Two equal rooms joined by one door

The hard box 0 < x < 12, 0 < y < 3 has a thin hard wall at x = 6, open for 1 < y < 2. Bound the lowest levels of the continuum −∇².

Bounds, including those on the lowest level's shift, are rounded outwards (lower ones down, upper ones up). Gaps and the shift come from the printed numbers.

Without the wall, the first levels are 17π²/144 = 1.165 and 5π²/36 = 1.370778. With the door shut, the first is 5π²/36 = 1.370778. At energy E, the mode sin qy with q = mπ/3 has κ = √(q² − E), and with unit value at the wall and zero at both ends, its slope drops there by D = 2κ coth 6κ.

Weinstein's method lowers the levels by relaxing ψ = 0 on the wall to the single condition ∫gψ dy = 0. Take g = 1 on (0, 0.75), 4 on (0.75, 1), 4 on (2, 2.25) and 1 on (2.25, 3), so that G = ∫g sin qy dy = [1 + 3 cos(3q/4) − 4 cos(q) + 4 cos(2q) − 3 cos(9q/4) − cos(3q)]/q. At E = 1.33:

m | κ | D | G | G²/D ≤
1 | 0.48309i | −3.897 | 2.1416 | −1.176
3 | 2.9223 | 5.845 | 1.833 | 0.575
5 | 5.107 | 10.21 | −1.192 | 0.140
7 | 7.239 | 14.48 | 0.306 | 0.007
9 | 9.354 | 18.71 | 1.511 | 0.123
11 | 11.46 | 22.92 | −0.542 | 0.013
13 | 13.565 | 27.13 | −0.459 | 0.008
15 | 15.666 | 31.33 | 0.907 | 0.027
17 | 17.765 | 35.53 | 0.126 | 0.001
19 | 19.863 | 39.73 | −0.314 | 0.003

The modes that the table skips have G = 0. The later terms add at most 0.011, for a total of at most −0.268. A negative total means that the constraint removes the one level below E, so λ₁ ≥ 1.33. From above, let ψ solve −∇²ψ = Eψ in each room. Across the door it is piecewise linear, with 0 at the ends and 1 at 1.5. Its transform is F = [−2 sin(q) + 4 sin(3q/2) − 2 sin(2q)]/q². At E = 1.36:

m | κ | D | F | F²D ≤
1 | 0.513203i | −16.434 | 0.4887 | −3.924
3 | 2.917 | 5.834 | −0.4053 | 0.959
5 | 5.1045 | 10.209 | 0.2723 | 0.757
7 | 7.237 | 14.47 | −0.139 | 0.280
9 | 9.352 | 18.70 | 0.045 | 0.038
11 | 11.46 | 22.92 | −0.004 | 0.001
13 | 13.564 | 27.13 | 0.003 | 0.001
15 | 15.665 | 31.33 | −0.016 | 0.009
17 | 17.764 | 35.53 | 0.0236 | 0.020
19 | 19.863 | 39.73 | −0.019 | 0.015

The modes that the table skips have F = 0. The later terms add at most 0.021, for a total of at most −1.823. This has the sign of ∫|∇ψ|² − Eψ², so λ₁ ≤ 1.36. With several functions of each kind the sums become matrices, whose negative eigenvalues count the levels. The first row below starts afresh, with a constant g on each piece of wall and a single hat function in each door, and later rows subdivide these, most finely near the wall's tips. Levels that the first row already fixes to within 0.05% are left out.

functions g, ψ | λ₁ | λ₃ | λ₅ | λ₁'s gap/shift | time
2, 1 | 1.321 to 1.352 | 2.00 to 2.12 | 3.15 to 3.39 | 111% | 0.1 s
6, 3 | 1.3390 to 1.3467 | 2.066 to 2.097 | 3.281 to 3.343 | 28% | 0.2 s
12, 7 | 1.3419 to 1.3439 | 2.077 to 2.086 | 3.304 to 3.320 | 7.2% | 0.2 s
26, 17 | 1.34280 to 1.34296 | 2.081 to 2.082 | 3.311 to 3.313 | 0.58% | 0.4 s

The shift of λ₁ from the shut room is 0.02781 to 0.02798, and the table divides by the first. This shift is also the splitting from the lowest odd state, since that ignores the door.